A one-dimensional cluster A₃B₂ with contact forces

The real line holds three bosons A of mass 3 and two bosons B of mass 4. H = Σpᵢ²/2mᵢ + Σgᵢⱼδ(xᵢ − xⱼ) over ten pairs (ħ = 1), where g(AA) = −1, g(AB) = −3 and g(BB) = −1. Is A₃B₂ stable, and where is the bottom E of its spectrum?

Decimal bounds, including those on the margin of stability, are rounded outwards (lower ones down, upper ones up). Percentages come from the printed bounds.

A pair of reduced mass μ has the cusp exp(−κ|x|), with κ = −μg: κ(AA) = 1 × 3/2 = 3/2, κ(AB) = 3 × 12/7 = 36/7 and κ(BB) = 1 × 2 = 2. So A₂ is bound at −½ × 3/2 × 1 = −3/4, AB is bound at −½ × 36/7 × 3 = −54/7 and B₂ is bound at −½ × 2 × 1 = −1.

Hall–Post: the internal kinetic energy is the sum of the pairs' relative ones with weights (mᵢ + mⱼ)/17, and each weight divides that pair's energy. That gives E ≥ −3 × (3/4)/(6/17) − 6 × (54/7)/(7/17) − 1/(8/17) = −11849/98 ≥ −120.9082.

Barta: E is at least the least Hψ/ψ of any positive ψ. The product ψ of the ten cusps cancels every δ, and decays in each gap at the rate a = Σκ of the pairs spanning it. With vᵢ = −∂ᵢ ln ψ/mᵢ, the six orderings up to reflection have
ordering | a | v | Hψ/ψ = −Σ½mv² | probability, rounded to sum to 1
AAABB | 93/7, 165/7, 216/7, 122/7 | −31/7, −24/7, −17/7, 47/14, 61/14 | −2883/98 − 864/49 − 867/98 − 2209/98 − 3721/98 = −5704/49 | 0.1243
AABAB | 93/7, 165/7, 143/7, 122/7 | −31/7, −24/7, 11/14, 1, 61/14 | −2883/98 − 864/49 − 121/98 − 3/2 − 3721/98 = −4300/49 | 0.1878
AABBA | 93/7, 165/7, 143/7, 93/7 | −31/7, −24/7, 11/14, 25/14, 31/7 | −2883/98 − 864/49 − 121/98 − 625/98 − 2883/98 = −4120/49 | 0.2464
ABAAB | 93/7, 143/7, 143/7, 122/7 | −31/7, −25/14, 0, 1, 61/14 | −2883/98 − 625/98 − 3/2 − 3721/98 = −3688/49 | 0.2167
ABABA | 93/7, 143/7, 143/7, 93/7 | −31/7, −25/14, 0, 25/14, 31/7 | −2883/98 − 625/98 − 625/98 − 2883/98 = −3508/49 | 0.1422
BAAAB | 122/7, 143/7, 143/7, 122/7 | −61/14, −1, 0, 1, 61/14 | −3721/98 − 3/2 − 3/2 − 3721/98 = −3868/49 | 0.0826
The least value, in AAABB, proves E ≥ −5704/49 ≥ −116.4082. The probabilities go as 1/Πa, halved for ABABA and BAAAB with no separate mirror image, and averaging with their unrounded values gives E ≤ −84.6803.

The v need not be a gradient. Squaring ∂ᵢ + mᵢvᵢ proves E ≥ −max Σ½mv² whenever the separation speeds of two neighbours, before and after their exchange, add up to at least −2g: 2 for AA, 6 for AB and 2 for BB. The optimum rounds to this, with v reversed and negated in mirror images.
ordering | v | Σ½mv²
AAABB | −3.92, −2.92, −1.92, 2.78, 3.78 | 85.4024
AABAB | −4.3, −3.3, 0.21, 1.51, 4.36 | 85.59755
AABBA | −4.36, −3.36, 0.61, 1.61, 4.76 | 85.3636
ABAAB | −4.66, −2.2, 0.29, 1.29, 4.52 | 85.7365
ABABA | −4.8, −2.03, 0, 2.03, 4.8 | 85.6036
BAAAB | −4.54, −1, 0, 1, 4.54 | 85.4464
In AABBA, for instance, AA has 2 × 1 = 2, AB has 3.97 + 2.03 = 6 with ABABA, BB has 2 × 1 = 2 and BA has 3.15 + 2.85 = 6 with AABAB. Hence E ≥ −85.7365.

For an upper bound, let the rate in a gap depend freely on the two groups that it separates: a = 13.5 for A–A₂B₂, 17.4 for B–A₃B, 23.1 for A₂–AB₂, 21.3 for AB–A₂B and 28.8 for B₂–A₃.
ordering | probability | v | Σ½mv² | contacts Σga
AAABB | 0.1413 | −4.5, −3.2, −1.9, 2.85, 4.35 | 105.2 | −13.5 − 23.1 − 86.4 − 17.4 = −140.4
AABAB | 0.1911 | −4.5, −3.2, 0.45, 1.3, 4.35 | 86.52 | −13.5 − 69.3 − 63.9 − 52.2 = −198.9
AABBA | 0.2463 | −4.5, −3.2, 0.45, 1.95, 4.5 | 84.12 | −13.5 − 69.3 − 21.3 − 40.5 = −144.6
ABAAB | 0.2073 | −4.5, −1.95, 0, 1.3, 4.35 | 78.36 | −40.5 − 63.9 − 21.3 − 52.2 = −177.9
ABABA | 0.1336 | −4.5, −1.95, 0, 1.95, 4.5 | 75.96 | −40.5 − 63.9 − 63.9 − 40.5 = −208.8
BAAAB | 0.0804 | −4.35, −1.3, 0, 1.3, 4.35 | 80.76 | −52.2 − 21.3 − 21.3 − 52.2 = −147
The unrounded entries give E ≤ −85.0434, and sums of 3, 8 and 24 such functions, with identical particles told apart and then symmetrized, give −85.1214, −85.2306 and −85.2661 (7.7 s).

Against E ≤ −85.2661, relative gaps are 42% for Hall–Post, 37% for Barta and 0.30% for the unrounded v, whose bound is −85.5258 (20 ms). Uncertified, the optimum's multipliers (and the trial state) give probability 0.240 (0.240) to AABBA, 0.198 (0.204) to ABAAB and 0.197 (0.198) to AABAB, the trial state's three likeliest orderings, while ⟨δ⟩ is 6.19 (6.25) for AA, 8.06 (8.01) for AB and 7.48 (7.59) for BB.

The same bound on the fragments gives thresholds of at least −48.7438 for A + A₂B₂, at least −35.9880 for B + A₃B, at least −27.2006 for AB + A₂B, at least −21.3006 for A₂ + AB₂ and −4 for B₂ + A₃. So A₃B₂ is stable, by at least 36.5223, or about 43% of |E|.